A gap from dropping squares of the density: two Be–H σ bonds and one empty orbital of beryllium dihydride with its H2–Be–H3 angle at 95°

Beryllium dihydride (BeH₂, SMILES [BeH2]), with its H2–Be–H3 angle set to 95°. Bond lengths in Å: Be–H2, Be–H3 1.28. We keep 4 electrons in 5 delocalized RHF/def2-SVP orbitals, named by their main parts, and freeze the other 2. Filled in the mean field: 1 = σ(Be–H2) + σ(Be–H3), 2 = σ(Be–H2) − σ(Be–H3). Empty: 3 = sp(Be), 4 = σ*(Be–H2) − σ*(Be–H3), 5 = σ*(Be–H2) + σ*(Be–H3).
H = Σ h_pq E_pq + ½ Σ (pq|rs) (E_pq E_rs − δ_qr E_ps), where E_pq = a†_p↑ a_q↑ + a†_p↓ a_q↓. It is defined by these rounded integrals, in millihartree, with h_pq = h_qp and (pq|rs) = (qp|rs) = (rs|pq). Any others are small, and are set to zero.
h11 = −1658, h22 = −1487, h33 = −1119, h44 = −929, h55 = −807, h13 = 96, h15 = 18, h24 = 113, h35 = −35
(11|11) = 444, (11|22) = 419, (11|33) = 299, (11|44) = 383, (11|55) = 434, (22|22) = 417, (22|33) = 302, (22|44) = 385, (22|55) = 411, (33|33) = 403, (33|44) = 329, (33|55) = 296, (44|44) = 383, (44|55) = 385, (55|55) = 448
(12|12) = 138, (13|13) = 31, (14|14) = 53, (15|15) = 62, (23|23) = 17, (24|24) = 79, (25|25) = 64, (34|34) = 49, (35|35) = 13, (45|45) = 87
(11|13) = −46, (11|15) = −19, (11|24) = −59, (11|35) = 14, (22|13) = −31, (22|15) = −36, (22|24) = −48, (22|35) = 18, (33|13) = 32, (33|15) = 14, (33|24) = 41, (33|35) = −17, (44|13) = −13, (44|15) = −32, (44|24) = −26, (44|35) = 14, (55|13) = −44, (55|15) = −30, (55|24) = −70, (55|35) = 18
(12|14) = −54, (12|23) = −12, (12|25) = −73, (12|34) = 59, (12|45) = 99, (13|15) = 13, (13|24) = 41, (13|35) = −6, (14|23) = 25, (14|25) = 52, (14|34) = −8, (14|45) = −55, (15|24) = 48, (15|35) = −17, (23|25) = 17, (23|34) = 11, (23|45) = −17, (24|35) = −17, (25|34) = −26, (25|45) = −69, (34|45) = 38

The aim is a proved window on the lowest singlet level of one symmetry, with a gap that comes from an operator below H whose levels can be written down. The exact low levels and their states were computed first, by diagonalization. No proof relies on them, but they were used to pose the problem, and help to choose the symmetry, where to start, which bounds to try or keep and when to stop. A ket such as |u2d00⟩ is the normalized, spin-adapted configuration with those occupations n1, n2, …, where u and d are single electrons that raise and lower the running spin by ½ (Condon–Shortley phases, creators in orbital order). Numbers are shown rounded, so 0.00 need not be exactly zero, and bounds are rounded outwards. Any number whose inputs aren't all shown comes from unrounded values, and a list of the lowest or largest may stop within a tie.

Setting up
Every term of H conserves the parity of n2 + n4. E₁ ≤ E₂ ≤ … are the levels of H on the 28 singlet configurations of 4 electrons with n2 + n4 even.
Measure energies from ⟨22000|H|22000⟩ = 2h11 + 2h22 + (11|11) + (22|22) + 4(11|22) − 2(12|12) = −2·1658 − 2·1487 + 444 + 417 + 4·419 − 2·138 = −4029. The mean field of |22000⟩, F_pq = h_pq + Σ_r n_r [(pq|rr) − ½(pr|rq)], has F11 = −514, F22 = −370, F33 = 35, F44 = 475 and F55 = 757, with the rest at most 1 in size.
The lowest diagonal energies:
  |22000⟩ at 0
  ⟨u2d00|H|u2d00⟩ = F33 − F11 − (11|33) + 2(13|13) = 35 + 514 − 299 + 2·31 = 312
  ⟨20200|H|20200⟩ = 2F33 − 2F22 + (22|22) + (33|33) − 4(22|33) + 2(23|23) = 2·35 + 2·370 + 417 + 403 − 4·302 + 2·17 = 456
  ⟨2u0d0|H|2u0d0⟩ = F44 − F22 − (22|44) + 2(24|24) = 475 + 370 − 385 + 2·79 = 618
  |02200⟩ at 811, |uudd0⟩ at 856

A trial state for E₁
Let ψ be the normalized lowest state in a trial space of selected configurations, with the mean μ (an upper bound), the residual r = (H − μ)ψ and the variance σ² = |r|². Select |22000⟩. Then μ = 0.0 and σ² = 34300. Adding a configuration f, with residual r and Δ = H_ff − μ, should lower μ by the second-order gain √(Δ²/4 + r²) − Δ/2 ≈ r²/Δ. Each addition cancels its share of σ², but brings new residuals.
Candidates to add:
  |20020⟩: r = 79, Δ = 1108, gain 5.6, share 18%
  |20002⟩: r = 64, Δ = 1603, gain 2.6, share 12%
  |udud0⟩: r = −66, Δ = 1050, gain 4.1, share 13%
  |ud0ud⟩: r = −100, Δ = 1661, gain 6.0, share 29%
  |02200⟩: r = 31, Δ = 811, gain 1.2, share 3%
  |02020⟩: r = 53, Δ = 1379, gain 2.0, share 8%
  |02002⟩: r = 62, Δ = 1822, gain 2.1, share 11%
Add all but |02200⟩ and |02002⟩, the best five of these for μ. Then μ = −22.6 and σ² = 8270. Choosing by gain gives μ = −22.6, σ² = 7590. If the first level is E and the second is at least β > μ, then ⟨(H − E)(H − β)⟩ ≥ 0 gives Temple's bound E ≥ μ − σ²/(β − μ), whose last term is the loss.

Dropping every square
For any occupations ν, put ρ_pp = n_p − ν_p and, for p < q, ρ_pq = E_pq + E_qp. With a and b running over these pairs, H = c + Σ u_a ρ_a + W, where W = ½ Σ (a|b) ρ_a ρ_b and u_pq = h_pq + Σ_r [ν_r (pq|rr) − ½(pr|rq)]. Any part of W with a positive definite matrix is a sum of squares and can be dropped, as in Onsager's argument.
Take ν from |22000⟩, so that u_pq = F_pq + ½ Σ_r (ν_r − 1)(pr|rq):
  u11 = −514 + ½(444 + 138 − 31 − 53 − 62) = −296
  u22 = −370 + ½(138 + 417 − 17 − 79 − 64) = −172.5
  u33 = 35 + ½(31 + 17 − 403 − 49 − 13) = −173.5
  u44 = 475 + ½(53 + 79 − 49 − 383 − 87) = 281.5
  u55 = 757 + ½(62 + 64 − 13 − 87 − 448) = 546
  u13 = 0 + ½(−46 − 12 − 32 + 8 + 17) = −32.5
  u15 = −0.5, u24 = −8, u35 = −5.5
There W has the mean ½ Σ (pq|pq)⟨ρ_pq²⟩ = 31 + 53 + 62 + 17 + 79 + 64 = 306, so c = −306. The rounded matrix (a|b) is positive definite, by an exact check, once 0.5 is added to each (pq|pq) with p < q. As ρ_pq² ≤ 4, this shows that W ≥ −½·0.5·4·10 = −10. That leaves the one-electron operator 621 + Σ u_pq E_pq. Rotating the orbitals within each symmetry to diagonalize u turns its diagonal into −304.1, −172.6, −165.4, 281.6 and 546.0. The lowest fillings in this sector:
  22000, one singlet: 621 − 2·304.1 − 2·172.64 = −332.5
  20200, one singlet: −332.5 + 2·172.6 − 2·165.4 = −318.1
  12100, one singlet: −332.5 + 304.1 − 165.4 = −193.8
So E₁ ≥ −333 and E₂ ≥ −319. With β = −319, which isn't above μ, there's no bound yet.

Keeping the Coulomb terms
For a diagonal bound, keep back C = ½κ Σ (pp|qq) ρ_pp ρ_qq − ½η Σ ρ_pp² from W, and borrow ½ε ρ_pq² for each p < q, with ε large enough that the rest is positive definite given Σ ρ_pp = 0. Since ρ_pq is at most m = 2 − |n_p + n_q − 2| in size, H is at least the diagonal B = c + Σ u_pp ρ_pp + C − Σ |u_pq| m − ½ε Σ m². Scan 21 pairs of κ and η. With β for level 2 of B, these rows have the best pair and some others:
  κ = 0 and η = 0: ε = 0.5, β = −326
  κ = 0.5 and η = 0: ε = 48, β = −680
  κ = 0.8 and η = 0: ε = 288, β = −3686.5
  κ = 1 and η = 5: ε = 2646.5, β = −36675
  κ = 1 and η = 10: ε = 1259.5, β = −17267
  κ = 1 and η = 20: ε = 567, β = −7592
  κ = 1 and η = 40: ε = 222.5, β = −2809
With κ = 0 and η = 0, an exact check allows ε = 0.5, and B is lowest in this sector for these occupations:
  22000, one singlet: −306 + 0 + 0 − 82 − 6 = −394
  20200, one singlet: −306 − 2 + 0 − 12 − 6 = −326
  12100, one singlet: −306 + 122.5 + 0 − 87 − 4.5 = −275
So E₁ ≥ −394 and E₂ ≥ −326. With β = −326, which isn't above μ, there's no bound yet.

Giving the squares back to the lowest configurations
On |22000⟩, |20200⟩, |u2d00⟩, |02200⟩, |2u0d0⟩, |uudd0⟩ and |udud0⟩, B is −394, −326, −275, −159, 61.5, 176.5 and 176.5, whereas H_ff is 0, 456, 312, 811, 618, 856 and 1050. On the rest, B ≥ 296. Of five such sets of lowest configurations that were tried, this one best combines a wide gap with a small matrix.
Let i and j run over a model space, and on the span of the other configurations let H be at least a diagonal matrix with entries b_f > e. Completing the square in their amplitudes folds them into the effective Hamiltonian M_ij = H_ij − Σ_f H_if H_fj/(b_f − e) (Löwdin's partitioning). As H − e has no more negative eigenvalues than M − e, and M falls as e rises, level k is at least the lesser of e and M's k-th eigenvalue.
Fold into |22000⟩, |20200⟩, |u2d00⟩, |02200⟩, |2u0d0⟩, |uudd0⟩ and |udud0⟩, with b_f = B_f and e = 155. This e is a round value near the best one, which was found numerically. The largest terms:
  |20u0d⟩: couplings 24, −52, 73, 0, −43, 64, 103; H_ff = 913, b_f − e = 208
  |20020⟩: couplings 79, 49, 0, 0, 33, −71, 77; H_ff = 1108, b_f − e = 359
  |u020d⟩: couplings 0, 47, −17, −103, 0, −21, −25; H_ff = 1371, b_f − e = 335.5
  |u0d20⟩: couplings 0, 11, 79, 0, 57, −151, 4.9; H_ff = 1429, b_f − e = 478
  |02u0d⟩: couplings 18, 0, 27, −47, 0, −59, 106; H_ff = 1200, b_f − e = 439
  |02020⟩: couplings 53, 0, −11, 49, 76, 43, 93; H_ff = 1379, b_f − e = 688
  |0u2d0⟩: couplings 0, −76, 57, 192, 31, −118, −62; H_ff = 1438, b_f − e = 141.5
Then:
  M11 = 0 − 79²/359 − 100²/773 − 64²/894 − … = −46
  M22 = 456 − 76²/141.5 − 52²/208 − 49²/359 − … = 379
  M33 = 312 − 73²/208 − 57²/141.5 − 79²/478 − … = 236
  M44 = 811 − 192²/141.5 − 103²/335.5 − 79²/594 − … = 493
  M46 = −71 + 192·118/141.5 − 103·21/335.5 − 47·59/439 + … = 78
M's lower triangle:
  |22000⟩: −46
  |20200⟩: 11, 379
  |u2d00⟩: −3, 65, 236
  |02200⟩: 29, 246, 35, 493
  |2u0d0⟩: −2, 17, 18, −47, 568
  |uudd0⟩: −21, 13, 2, 78, 41, 654
  |udud0⟩: −102, 83, −135, 164, 3, −28, 889
Its lowest eigenvalues are −64, 163, 199, 540 and 609. So E₂ ≥ 155. With β = 155, E₁ ≥ −22.6 − 8270/178 = −70.
Keeping squares within bonds was also tried, but no square gains enough to keep.

Improving the trial state for E₁
Candidates to add:
  |20200⟩: r = 0.991·17 + 0.068·93 − 0.075·49 − 0.041·13 = 19, Δ = 479, gain 0.75, share 4%
  |20u0d⟩: r = 0.991·24 + 0.068·103 + 0.071·66 − 0.075·54 + … = 32, Δ = 936, gain 1.1, share 12%
  |uudd0⟩: r = −0.991·28 + 0.075·71 + 0.068·35 − 0.042·43 + … = −21.8, Δ = 879, gain 0.54, share 6%
  |02200⟩: r = 0.991·31 + 0.068·77 − 0.042·49 = 34, Δ = 834, gain 1.4, share 14%
  |02u0d⟩: r = 0.991·18 + 0.068·106 + 0.071·54 − 0.042·54 = 27, Δ = 1223, gain 0.60, share 9%
  |02002⟩: r = 0.991·62 + 0.071·150 − 0.041·138 − 0.042·87 = 63, Δ = 1845, gain 2.1, share 48%
Add all but |20200⟩ and |uudd0⟩, the best four of these for the window. Then μ = −27.8 and σ² = 1810. So E₁ ≥ −27.75 − 1810/183 = −37.7. Choosing by gain gives μ = −27.8, σ² = 2270, E₁ ≥ −40.3. From here, aim for a window of at most 1 on E₁.
The largest |r| are 19 on |00022⟩, 19 on |uudd0⟩ and 15 on |20200⟩. Totals above each cut:
  above 10: eight configurations, gain 1.8, share 95%
  above 3: 13 configurations, gain 1.9, share 98%
Add all above 10, which takes the trial space from 10 to 18 configurations. Then μ = −29.91 and σ² = 164. So E₁ ≥ −29.908 − 164/185 = −30.80.

Result
So E₁ lies in [−30.8, −29.9], a window of 0.9. Diagonalization gives E₁ = −30.012 and E₂ = 239 (computed).
Temple's loss with each β, for the states with σ² = 8270 and 164:
  no squares kept, β = −319: no bound
  Coulomb terms, β = −326: no bound
  folding, β = 155: 47 and 0.89
  the exact E₂, β = 239: 32 and 0.61

A second case: one Be–H σ bond and two empty orbitals of beryllium dihydride with its Be–H2 and Be–H3 bonds stretched to 1.50 Å

Beryllium dihydride (BeH₂, SMILES [BeH2]), with its Be–H2 and Be–H3 bonds stretched from 1.28 to 1.50 Å. It lies along z. We keep 2 electrons in 4 localized RHF/6-31G* orbitals, and freeze the other 4. Filled in the mean field: 1 = σ(Be–H2). Empty: 2 = px(Be), 3 = py(Be), 4 = σ*(Be–H2).
Now H has these integrals:
h11 = −983, h22 = −486, h33 = −486, h44 = −393, h14 = 88
(11|11) = 534, (11|22) = 311, (11|33) = 311, (11|44) = 509, (22|22) = 365, (22|33) = 326, (22|44) = 320, (33|33) = 365, (33|44) = 320, (44|44) = 521
(12|12) = 26, (13|13) = 26, (14|14) = 127, (23|23) = 19, (24|24) = 29, (34|34) = 29
(11|14) = −88, (22|14) = 42, (33|14) = 42, (44|14) = −97
(12|24) = 26, (13|34) = 26

The aim is a proved window on the lowest singlet level of one symmetry, with a gap that comes from an operator below H whose levels can be written down. Again the exact levels and states were used to pose the problem, and help to choose the symmetry, where to start, which bounds to try or keep and when to stop.

Setting up
Every term of H conserves the parity of n2 and of n3. E₁ ≤ E₂ ≤ … are the levels of H on the 5 singlet configurations of 2 electrons with n2 even and n3 even.
Measure energies from ⟨2000|H|2000⟩ = 2h11 + (11|11) = −2·983 + 534 = −1432. The mean field of |2000⟩ has F11 = −449, F22 = 110, F33 = 110 and F44 = 498.
The diagonal energies:
  |2000⟩ at 0
  ⟨u00d|H|u00d⟩ = F44 − F11 − (11|44) + 2(14|14) = 498 + 449 − 509 + 2·127 = 692 (σ → σ*)
  ⟨0200|H|0200⟩ = 2F22 − 2F11 + (11|11) + (22|22) − 4(11|22) + 2(12|12) = 2·110 + 2·449 + 534 + 365 − 4·311 + 2·26 = 825 (σ² → px(Be)²)
  |0020⟩ at 825, |0002⟩ at 1167

A trial state for E₁
Select |2000⟩. Then μ = 0.0 and σ² = 17500.
Candidates to add:
  |0200⟩: r = 26, Δ = 825, gain 0.82, share 4%
  |0020⟩: r = 26, Δ = 825, gain 0.82, share 4%
  |0002⟩ (σ² → σ*²): r = 127, Δ = 1167, gain 14, share 92%
Add |0002⟩, the best one of these for μ. Then μ = −13.66 and σ² = 1040. Instead, |0200⟩ gives μ = −0.8, σ² = 16500; |0020⟩ gives μ = −0.8, σ² = 16500.

Dropping every square
Take ν from |2000⟩, so that u_pq = F_pq + ½ Σ_r (ν_r − 1)(pr|rq):
  u11 = −449 + ½(534 − 26 − 26 − 127) = −271.5
  u22 = 110 + ½(26 − 365 − 19 − 29) = −83.5
  u33 = 110 + ½(26 − 19 − 365 − 29) = −83.5
  u44 = 498 + ½(127 − 29 − 29 − 521) = 272
  u14 = 0 + ½(−88 − 26 − 26 + 97) = −21.5
There W has the mean ½ Σ (pq|pq)⟨ρ_pq²⟩ = 26 + 26 + 127 = 179, so c = −179. The matrix (a|b) is positive definite, by an exact check, so W ≥ 0. That leaves the one-electron operator 364 + Σ u_pq E_pq. Rotating the orbitals within each symmetry to diagonalize u turns its diagonal into −272.3, −83.5, −83.5 and 272.8. The lowest fillings in this sector:
  2000, one singlet: 364 − 2·272.35 = −180.7
  0200, one singlet: −180.7 + 2·272.35 − 2·83.5 = 197.0
  0020, one singlet: −180.7 + 2·272.35 − 2·83.5 = 197.0
So E₁ ≥ −181 and E₂ ≥ 197. With β = 197, E₁ ≥ −13.66 − 1040/211 = −18.6.

Keeping the Coulomb terms
Scan 21 pairs of κ and η. With β for level 2 of B, these rows have the best pair and some others:
  κ = 0 and η = 0: ε = 0, β = 197
  κ = 0.5 and η = 10: ε = 24, β = 225
  κ = 0.5 and η = 20: ε = 10.5, β = 269
  κ = 0.5 and η = 40: ε = 0, β = 291
  κ = 0.5 and η = 80: ε = 0, β = 154
  κ = 0.5 and η = 160: ε = 0, β = −166
  κ = 0.8 and η = 40: ε = 84.5, β = −42
  κ = 1 and η = 40: ε = 326.5, β = −1368
With κ = 0.5 and η = 40, an exact check allows ε = 0, and B is lowest in this sector for these occupations:
  2000, one singlet: −179 + 0 + 0 − 43 + 0 = −222
  1001, one singlet: −179 + 543.5 − 30.75 − 43 + 0 = 290.75
  0200, one singlet: −179 + 376 + 117 + 0 + 0 = 314
So E₁ ≥ −222 and E₂ ≥ 290. With β = 290, E₁ ≥ −13.66 − 1037/304 = −17.08.
Keeping squares within bonds was also tried, and gives β = 38 (computed), so it isn't used. Treating the lowest few configurations exactly was also tried, and gives β = 311 in the best try (computed), but the simpler bounds above are kept.

Improving the trial state for E₁
Candidates to add:
  |0200⟩: r = 0.9943·26 − 0.107·29 = 22.75, Δ = 839, gain 0.62, share 50%
  |0020⟩ (σ² → py(Be)²): r = 0.9943·26 − 0.107·29 = 22.75, Δ = 839, gain 0.62, share 50%
Add both. Then μ = −14.86849 and σ² = 0.369. So E₁ ≥ −14.86849 − 0.3694/305 = −14.86971.

Result
So E₁ lies in [−14.86971, −14.86849], a window of 0.00122. Diagonalization gives E₁ = −14.869016 and E₂ = 675 (computed).
Temple's loss with each β, for the states with σ² = 1040 and 0.3694:
  no squares kept, β = 197: 4.9 and 0.0017
  Coulomb terms, β = 290: 3.4 and 0.0012
  the exact E₂, β = 675: 1.5 and 0.00054